Density-matrix bounds for ClBN⁻ as the B–Cl bond stretches, (8e, 8o)

The model geometry is linear, with these bond lengths in Å: B–N 1.26; B–Cl 1.78. From there B–Cl is set to r = 1.5, 1.78, 2.1, 2.6, 3, 3.6 and 4.4 Å, the pieces moving rigidly. At each point H is the Coulomb Hamiltonian of 8 electrons in the 8 natural orbitals of a ¹A₁ CASSCF/def2-SVP solution, with 11 inner orbitals (7 a₁, 2 b₁, 2 b₂) kept full. This finite model is defined by its integrals in double precision, and its lower bounds say nothing about the continuum.

Orbitals at 1.78 Å (C2v labels; main atomic weights):
1 (a₁): σ(B–Cl); Cl 3p 72%, B 2p 15%
2 (a₁): σ(B–N); N 2p 61%, B 2s 18%
3 (b₁), 4 (b₂): π(B–N); N 2p 60%, B 2p 39%
5 (b₁), 6 (b₂): π*(B–N); B 2p 55%, N 2p 40%
7 (a₁): σ*(B–N, B–Cl); B 2s 61%, N 2p 14%
8 (a₁): σ*(B–N, B–Cl); B 2p 43%, Cl 3p 14%, non-valence 22%

E(r) is H's lowest singlet eigenvalue, in millihartree (mEh) from −538.428 hartree. The correlation energy will mean its depth below the restricted Hartree–Fock solution of H that is reached from Φ, the closed-shell determinant of these orbitals with most weight in that state. How do the lower bounds hold up along this path, and do MP2 or coupled cluster fall below them?

Energy bounds are rounded outwards (lower ones down, upper ones up), and MP2, CCSD and CCSD(T) energies towards E. The bounds' gaps, and the percentages that follow, come from the printed numbers.

⟨H⟩ is linear in the one- and two-electron density matrices (the moments), so its minimum under conditions that every state obeys is a lower bound, here certified in interval arithmetic. The minimizing moments are called the optimum. With annihilators a, occupations n = a†a and their total N, ⟨B†B⟩ ≥ 0 for any linear combination B of monomials aa (D), a†a† (Q) or a†a (G). For aaa (T1) or a†aa (T2), the three-electron terms cancel in ⟨B†B + BB†⟩ ≥ 0. The moments are spin-invariant, and obey the sum rules ⟨X(N − 8)⟩ = ⟨XS_z⟩ = 0 for X = 1 or a†a.

Full CI gives the trial state Ψ (¹A₁), which is numerically exact, so the gaps below are the lower bounds' own slack.
r | natural occupations | weight of Φ | correlation energy | E ≤
1.5 Å | 1.99 1.98 1.95 1.95 0.05 0.05 0.02 0.01 | 0.93 | 117 | −62.517
1.78 Å | 1.98 1.97 1.94 1.94 0.06 0.06 0.03 0.01 | 0.92 | 124 | −123.982
2.1 Å | 1.97 1.97 1.94 1.94 0.06 0.06 0.05 0.02 | 0.91 | 133 | −107.739
2.6 Å | 1.96 1.93 1.93 1.93 0.09 0.07 0.07 0.02 | 0.89 | 145 | −54.040
3 Å | 1.95 1.93 1.93 1.90 0.13 0.07 0.07 0.02 | 0.87 | 152 | −18.932
3.6 Å | 1.94 1.93 1.93 1.85 0.19 0.07 0.07 0.02 | 0.83 | 162 | 17.174
4.4 Å | 1.97 1.93 1.93 1.27 0.74 0.07 0.07 0.02 | 0.58 | 201 | 35.716

Lower bounds, with each gap as a share of the correlation energy:
r | DQ | DQG | DQG+T1 | DQG+T1+T2
1.5 Å | −631 (486%) | −69.81 (6.2%) | −66.04 (3.0%) | −63.177 (0.56%)
1.78 Å | −743 (499%) | −132.70 (7.0%) | −128.25 (3.4%) | −124.745 (0.62%)
2.1 Å | −795 (517%) | −117.53 (7.4%) | −112.75 (3.8%) | −108.630 (0.67%)
2.6 Å | −825 (532%) | −66.07 (8.3%) | −60.21 (4.3%) | −55.128 (0.75%)
3 Å | −830 (534%) | −33.00 (9.3%) | −26.18 (4.8%) | −20.166 (0.81%)
3.6 Å | −825 (520%) | 0.02 (11%) | 7.88 (5.7%) | 15.764 (0.87%)
4.4 Å | −803 (417%) | 14.2 (11%) | 24.66 (5.5%) | 34.349 (0.68%)
mean seconds | 0.08 | 0.2 | 0.4 | 2.3

Next is the DQG optimum, uncertified. An eigenvalue is the least value of a condition's mean square over B with coefficients of norm 1 (– if above −10⁻⁵).
r | DQG gap | largest difference from Ψ's occupations | T1 eigenvalue | T2 eigenvalue | gap closed by T1
1.5 Å | 7.293 | 0.0062 | −0.0044 | −0.0057 | 52%
1.78 Å | 8.718 | 0.0074 | −0.0056 | −0.0073 | 51%
2.1 Å | 9.791 | 0.010 | −0.0071 | −0.0094 | 49%
2.6 Å | 12.03 | 0.032 | −0.011 | −0.016 | 49%
3 Å | 14.068 | 0.056 | −0.014 | −0.021 | 48%
3.6 Å | 17.154 | 0.092 | −0.021 | −0.024 | 46%
4.4 Å | 21.516 | 0.077 | −0.028 | −0.029 | 49%

At 1.78 Å, Ψ has the leading weights |22220000⟩ 0.924, |22111100⟩ 0.017, |22022000⟩ 0.013 (digits are occupations of that point's natural orbitals, in order). The DQG optimum violates T1, for example on orbitals 3 [π(B–N)], 5 [π*(B–N)] and 7 [σ*(B–N, B–Cl)]. Take B₁ = a₇↓a₇↑a₅↑ and B₂ = a₅↑a₃↓a₃↑ (braces are anticommutators).
rounded mean of | Ψ | DQG
{B₁†, B₁} = n₅↑n₇↑n₇↓ + (1−n₅↑)(1−n₇↑)(1−n₇↓) = 1 − n₅↑ − n₇↑ − n₇↓ + n₅↑n₇↑ + n₅↑n₇↓ + n₇↑n₇↓ | 0.9513 | 0.9509
{B₂†, B₂} = n₃↑n₃↓n₅↑ + (1−n₃↑)(1−n₃↓)(1−n₅↑) | 0.0011 | −0.0004
{B₁†, B₂} = [n₅↑ + (1−n₅↑)]a†₇↑a†₇↓a₃↓a₃↑ = a†₇↑a†₇↓a₃↓a₃↑ | −0.0200 | −0.0356
The last column's −0.0004 for B₂ is already impossible, and the cross term makes it worse. For B = B₁ + 16B₂, ⟨B†B + BB†⟩ = 0.9509 − 256×0.0004 − 32×0.0356 = −0.2907, against 0.5929 in Ψ. Alone, this 2×2 block gives E ≥ −132.67, closing 0.3% of the gap.

That optimum also violates T2, for example on orbitals 1 [σ(B–Cl)], 3 [π(B–N)] and 7, 8 [σ*(B–N, B–Cl)]. Take B₁ = a†₃↓a₇↑a₁↑ and B₂ = a†₃↓a₈↑a₁↑.
rounded mean of | Ψ | DQG
{B₁†, B₁} = n₁↑(1−n₃↓)n₇↑ + (1−n₁↑)n₃↓(1−n₇↑) = n₃↓ − n₁↑n₃↓ + n₁↑n₇↑ − n₃↓n₇↑ | 0.0081 | 0.0075
{B₂†, B₂} = n₁↑(1−n₃↓)n₈↑ + (1−n₁↑)n₃↓(1−n₈↑) | 0.0036 | 0.0005
{B₁†, B₂} = [n₁↑(1−n₃↓) − (1−n₁↑)n₃↓]a†₇↑a₈↑ = (n₁↑ − n₃↓)a†₇↑a₈↑ | −0.0045 | −0.0038
In the last column the cross term's size exceeds the Cauchy–Schwarz limit √(0.0075×0.0005) = 0.0019. For B = B₁ + 2B₂, ⟨B†B + BB†⟩ = 0.0075 + 4×0.0005 − 4×0.0038 = −0.0057, against 0.0045 in Ψ. Alone, this 2×2 block gives E ≥ −132.67, closing 0.3% of the gap.

At 4.4 Å, where the DQG gap is largest in mEh, Ψ has the leading weights |22220000⟩ 0.578, |22202000⟩ 0.334, |21120110⟩ 0.012. The DQG optimum violates T2, for example on orbitals 2 [π(B–N)], 4 [σ(B–Cl)] and 5 [σ*(B–Cl)]. For B = a†₂↓a₅↑a₄↑, {B†, B} = (1−n₂↓)n₄↑n₅↑ + n₂↓(1−n₄↑)(1−n₅↑) = n₂↓ − n₂↓n₄↑ − n₂↓n₅↑ + n₄↑n₅↑ has the mean 0.005 in Ψ, but −0.010 in that optimum. Alone, this inequality gives E ≥ 14.4, closing 0.9% of the gap.

That optimum also violates T1, for example on orbitals 4 [σ(B–Cl)] and 5 [σ*(B–Cl)]. For B = a₅↓a₅↑a₄↑, {B†, B} = n₄↑n₅↑n₅↓ + (1−n₄↑)(1−n₅↑)(1−n₅↓) = 1 − n₄↑ − n₅↑ − n₅↓ + n₄↑n₅↑ + n₄↑n₅↓ + n₅↑n₅↓ has the mean 0.002 in Ψ, but −0.014 in that optimum. Alone, this inequality gains next to nothing.

MP2, CCSD (iterated from the CISD amplitudes) and CCSD(T) are floating-point values for the same H, on the restricted Hartree–Fock solution that Φ relaxes to. A value below a lower bound is marked with the first rung that shows it. Unmarked values lie above E.
r | HOMO–LUMO gap (hartree) | MP2 | CCSD | CCSD(T)
1.5 Å | 0.77 | −56.2 | −61.28 | −61.35
1.78 Å | 0.71 | −116.0 | −122.52 | −122.70
2.1 Å | 0.56 | −97.7 | −105.98 | −106.32
2.6 Å | 0.43 | −42.0 | −51.7 | −52.42
3 Å | 0.39 | −7.0 | −15.9 | −17.10
3.6 Å | 0.29 | 29.7 | 21.3 | 19.15
4.4 Å | 0.17 | 81.0 | 41.0 | 25.8 < DQG+T1+T2
CCSD(T) is below this H's exact energy at 4.4 Å, by at least 34.349 − 25.8 = 8.549 mEh (4.3% of the correlation energy).

One point's lower bound and another's upper bound enclose E(4.4 Å) − E(1.78 Å), which the trial energies put at 159.698.
conditions | at least | at most | width over that
DQG | 14.2 − (−123.982) = 138.182 | 35.716 − (−132.70) = 168.416 | 19%
DQG+T1 | 24.66 − (−123.982) = 148.642 | 35.716 − (−128.25) = 163.966 | 9.6%
DQG+T1+T2 | 34.349 − (−123.982) = 158.331 | 35.716 − (−124.745) = 160.461 | 1.3%
DQG proves that 1.78 Å is the lowest of these points in this orbital space, whereas DQ cannot rule out 1.5 Å, 2.1 Å, 2.6 Å, 3 Å, 3.6 Å or 4.4 Å.